Ising model on the two-sublattice honeycomb lattice, with J₁, J₂, W and h

The infinite two-sublattice honeycomb lattice consists of the integer points (x, y) with x − y ≡ 1 (type A) or 2 (type B) mod 3, with metric R² = x² + xy + y². Each site has a spin σ = ±1, and H = Σ J σᵢσⱼ + Σ W σᵢσⱼσₖ − Σ h σᵢ, counting each pair once, with couplings labelled by symmetry class. W acts on every image of the triangle (1,0), (0,1), (0,2) (3/2 per site).

class | R² | example | pairs per site
1 | 1 | (1,0) to (0,1), A–B | 3/2
2 | 3 | (1,0) to (0,2), A–A | 3/2

Bound the ground-state energy per site, E₀, for (J₁, J₂, W, h) = (−6, 4, 1, 5), (3, 2, 1, 6) and (−8, −1, 1, 1).

With spatial averages M = ⟨σ⟩, C = ⟨σᵢσⱼ⟩ and T = ⟨σᵢσⱼσₖ⟩, the energy per site is E = (3/2)J₁C₁ + (3/2)J₂C₂ + (3/2)WT − (1/2)hM_A − (1/2)hM_B. An inequality that holds in every state of a small cluster can be averaged over all the cluster's symmetry images. That makes it a linear constraint on these moments in any configuration, periodic or not. Below, a, b, c, … are the values on a cluster's sites, in order, and brackets give the classes of their pairs. Each step adds a constraint that the last optimum violates, and minimizes E again. The steps were picked from a wider search, with the final certificate known.

For (−6, 4, 1, 5), E = −(5/2)M_A − (5/2)M_B − 9C₁ + 6C₂ + (3/2)T. Term by term, E ≥ −43/2 at the moments (M_A, M_B, C₁, C₂, T) = (1, 1, 1, −1, −1).
On the pair a (1,0), b (0,2) [types AA; in class 2], L₁ = ⟨(1−a)(1−b)⟩ = 1 − 2M_A + C₂ ≥ 0. It was −2 at the last optimum; now linear programming gives E ≥ −19 at (0, 1, 1, −1, −1).
On (1,0), (0,1) [types AB; in class 1], L₂ = ⟨(1+a)(1−b)⟩ = 1 + M_A − M_B − C₁ ≥ 0. It was −1; now E ≥ −33/2 at (0, 0, 1, −1, −1).
On the triangle a (1,0), b (0,1), c (0,2) [types ABA; ab, bc in class 1; ac in 2], ⟨(a−b+c)²⟩ = 3 − 4C₁ + 2C₂ ≥ 1, as the sum is odd, so L₃ = 1 − 2C₁ + C₂ ≥ 0. It was −2; now E ≥ −10 at (0, 1, 0, −1, −1).
On (1,0), (−1,1), (0,2) [types AAA; all pairs in class 2], (a+b+c)² ≥ 1 gives L₄ = 1 + 3C₂ ≥ 0. It was −2; now E ≥ −59/6 at (1/3, 1, 1/3, −1/3, −1).
On (1,0), (0,1), (0,2) [types ABA; ac in class 2; abc in T], ⟨(1−a)(1−b)(1+c) + (1+a)(1−b)(1−c)⟩ = 2 − 2M_B − 2C₂ + 2T, so L₅ = 1 − M_B − C₂ + T ≥ 0. It was −2/3; now E ≥ −53/6 at (1/3, 1, 1/3, −1/3, −1/3).
The certificate is E + 53/6 = (5/4)L₁ + (9/2)L₃ + (7/12)L₄ + (3/2)L₅ + (1 − M_B), in which no term is negative. From above, a search of periodic cells suggests σ = −1 only at (1,0), with periods (3,0), (0,3) (6-site √3×√3 cell). Per cell 3 of 9 and 6 of 9 pairs are antiparallel, which matches the optimum, so E₀ = −53/6.
Relative to the ordering energy (a uniformly random configuration’s energy minus this one’s), 53/6, the gap went 143%, 115%, 87%, 13%, 11%, 0, and dropping one constraint reopens it to 19% (L₁), 60% (L₃), 13% (L₄) or 11% (L₅). For general couplings the multipliers are h/4 on L₁, −3J₁/4 on L₃, (3J₁ + 6J₂ + 6W − h)/12 on L₄, 3W/2 on L₅ and (h − 3W)/2 on (1 − M_B). Varying W alone, the proof holds for 0 ≤ W ≤ 5/3.

For (3, 2, 1, 6), E = −3M_A − 3M_B + (9/2)C₁ + 3C₂ + (3/2)T. With L₁ to L₅, E ≥ −10 at (1/3, 1, −1, −1/3, −1/3).
On the sites of L₂, L₆ = ⟨(1−a)(1−b)⟩ = 1 − M_A − M_B + C₁ ≥ 0. It was −4/3; now E ≥ −7 at (1/3, −1/3, −1, −1/3, −1).
On the sites of L₃, (a+b+c)² ≥ 1 gives L₇ = 1 + 2C₁ + C₂ ≥ 0. It was −4/3; now E ≥ −6 at (1/3, 1/3, −1/3, −1/3, −1).
On the centred triangle a (1,0), b (−1,1), c (0,1), d (0,2) [types AABA; ac, bc, cd in 1; ab, ad, bd in 2], ⟨(a+b+c+d−1)²⟩ = 5 − 6M_A − 2M_B + 6C₁ + 6C₂ ≥ 1, so L₈ = 2 − 3M_A − M_B + 3C₁ + 3C₂ ≥ 0. It was −4/3; now E ≥ −5 at (−1/3, 1, −1/3, −1/3, −1/3).
The certificate is E + 5 = (1/4)L₄ + (3/2)L₅ + (3/4)L₇ + L₈ + (1/2)(1 − M_B). Take σ = −1 only at (1,0), (0,2), with periods (3,0), (0,3) (6-site √3×√3 cell). Per cell 6 of 9 and 6 of 9 pairs are antiparallel, which matches the optimum, so E₀ = −5.
Relative to the ordering energy, 5, the gap went 100%, 40%, 20%, 0, and dropping one constraint reopens it to 2.9% (L₄), 20% (L₅), 20% (L₇) or 20% (L₈). The simpler choice of σ = +1 on type A and σ = −1 on type B has moments (1, −1, −1, 1, −1), so the certificate's nonzero terms are L₄ = 4 and 1 − M_B = 2, and it lies (1/4)·4 + (1/2)·2 = 2 above the lower bound.

For (−8, −1, 1, 1), E = −(1/2)M_A − (1/2)M_B − 12C₁ − (3/2)C₂ + (3/2)T. With L₁ to L₈, E ≥ −15 at (1, −1, 1, 1, −1).
On the sites of L₂, L₉ = ⟨(1−a)(1+b)⟩ = 1 − M_A + M_B − C₁ ≥ 0. It was −2; now E ≥ −14 at (−1, −1, 1, 1, −1).
The certificate is E + 14 = L₅ + (1/2)L₉ + (23/2)(1 − C₁) + (1/2)(1 − C₂) + (1/2)(1 + T). Take σ = −1 everywhere. Per cell 0 of 3 and 0 of 3 pairs are antiparallel, which matches the optimum, so E₀ = −14.
Relative to the ordering energy, 14, the gap went 7.1%, 0, and dropping one constraint reopens it to 14% (L₅) or 7.1% (L₉). As M_B = −1 − L₅ + (1 − C₂) + (1 + T), and M_B ≥ −1 always, any configuration within ε of E₀ has −1 ≤ M_B ≤ −1 + 2ε.

The searches whose results were kept took 0.4 s.